A conformal image of the disc, of degree 11 and with twofold symmetry

The region is the image of |z| < 1 under f = z + z³/3 + z⁵/10 + z⁷/14 + z⁹/18 + z¹¹/44. Bound the lowest eigenvalue λ of the continuum −∇² with a hard wall.

Bounds are rounded outwards (lower ones down, upper ones up). Gaps and percentages come from the printed bounds.

Here f′ = 1 + z² + z⁴/2 + z⁶/2 + z⁸/2 + z¹⁰/4. As (1 − z²)f′ = 1 − z⁴/2 − z¹⁰/4 − z¹²/4 has a positive real part, f is close-to-convex and so one-to-one (Kaplan). Pulled back to the disc, with z = r exp(iθ), the problem is −∇²ψ = λ|f′|²ψ. The area is π(1 + 1/3 + 1/20 + 1/28 + 1/36 + 1/176) ≤ 1.45251π, so with j = 2.4048255…, Faber–Krahn gives λ ≥ j²/1.45251 ≥ 3.981. The trial state 1 − r² gives λ ≤ 1/(1/6 + 1/60 + 1/840 + 1/2016 + 1/3960 + 1/27456) ≤ 5.397. The torsion function solves −∇²w₁ = |f′|² term by term:

source | term of w₁ | ∫source×w₁/π
1 | (1 − r²)/4 | 0.149846
r⁴ | (1 − r⁶)/36 | 0.026508
r⁸/4 | (1 − r¹⁰)/400 | 0.002733
r¹²/4 | (1 − r¹⁴)/784 | 0.001492
r¹⁶/4 | (1 − r¹⁸)/1296 | 0.000940
r²⁰/16 | (1 − r²²)/7744 | 0.000162
2r² × cos 2θ | (r² − r⁴)/6 × cos 2θ | 0.018032
r⁶ × cos 2θ | (r² − r⁸)/60 × cos 2θ | 0.003738
r¹⁰/2 × cos 2θ | (r² − r¹²)/280 × cos 2θ | 0.001024
r¹⁴/2 × cos 2θ | (r² − r¹⁶)/504 × cos 2θ | 0.000647
r¹⁸/4 × cos 2θ | (r² − r²⁰)/1584 × cos 2θ | 0.000223
r⁴ × cos 4θ | (r⁴ − r⁶)/20 × cos 4θ | 0.001466
r⁸ × cos 4θ | (r⁴ − r¹⁰)/84 × cos 4θ | 0.000813
r¹²/2 × cos 4θ | (r⁴ − r¹⁴)/360 × cos 4θ | 0.000259
r¹⁶/4 × cos 4θ | (r⁴ − r¹⁸)/1232 × cos 4θ | 0.000090
r⁶ × cos 6θ | (r⁶ − r⁸)/28 × cos 6θ | 0.000551
r¹⁰ × cos 6θ | (r⁶ − r¹²)/108 × cos 6θ | 0.000350
r¹⁴/4 × cos 6θ | (r⁶ − r¹⁶)/880 × cos 6θ | 0.000060
r⁸ × cos 8θ | (r⁸ − r¹⁰)/36 × cos 8θ | 0.000207
r¹²/2 × cos 8θ | (r⁸ − r¹⁴)/264 × cos 8θ | 0.000071
r¹⁰/2 × cos 10θ | (r¹⁰ − r¹²)/88 × cos 10θ | 0.000022

The last column adds up to m₁ ≤ 0.20924. The disc with the same torsional rigidity πm₁ has a lower level (Kohler-Jobin), so λ ≥ j²/√(8m₁) ≥ 4.4699. Iterate −∇²wₙ₊₁ = |f′|²wₙ exactly, with mₙ = ∫|f′|²wₙ/π and m₀ = area/π. Then wₙ has the energy m₂ₙ₋₁/m₂ₙ, an upper bound, and the variance m₂ₙ₋₂/m₂ₙ − (m₂ₙ₋₁/m₂ₙ)². From below, Payne–Rayner's (∫ψ)² ≥ (4π/λ)∫ψ² gives λ²ⁿ⁺¹ ≥ 4/m₂ₙ, and Temple can use λ₂ ≥ 7.96, twice Faber–Krahn's bound (Krahn–Szegő).

n | m₂ₙ₋₁ | m₂ₙ | variance | Payne–Rayner | Temple | upper | Temple's gap/upper | time so far
1 | 0.20923 | 0.040016 | 8.96 | 4.6409 | 1.948 | 5.229 | 63% | 6 ms
2 | 0.0079218 | 0.0015803 | 0.193 | 4.7936 | 4.947 | 5.013 | 1.3% | 40 ms
3 | 0.00031594 | 6.3210×10⁻⁵ | 0.018 | 4.8517 | 4.9922 | 4.9983 | 0.12% | 0.1 s

The best mixtures of the first two, three and four iterates put λ in [4.964, 5.003], [4.99557, 4.99643] and [4.996378, 4.996382]. Against the last upper bound, Faber–Krahn is 20% too low, and Kohler-Jobin 11%.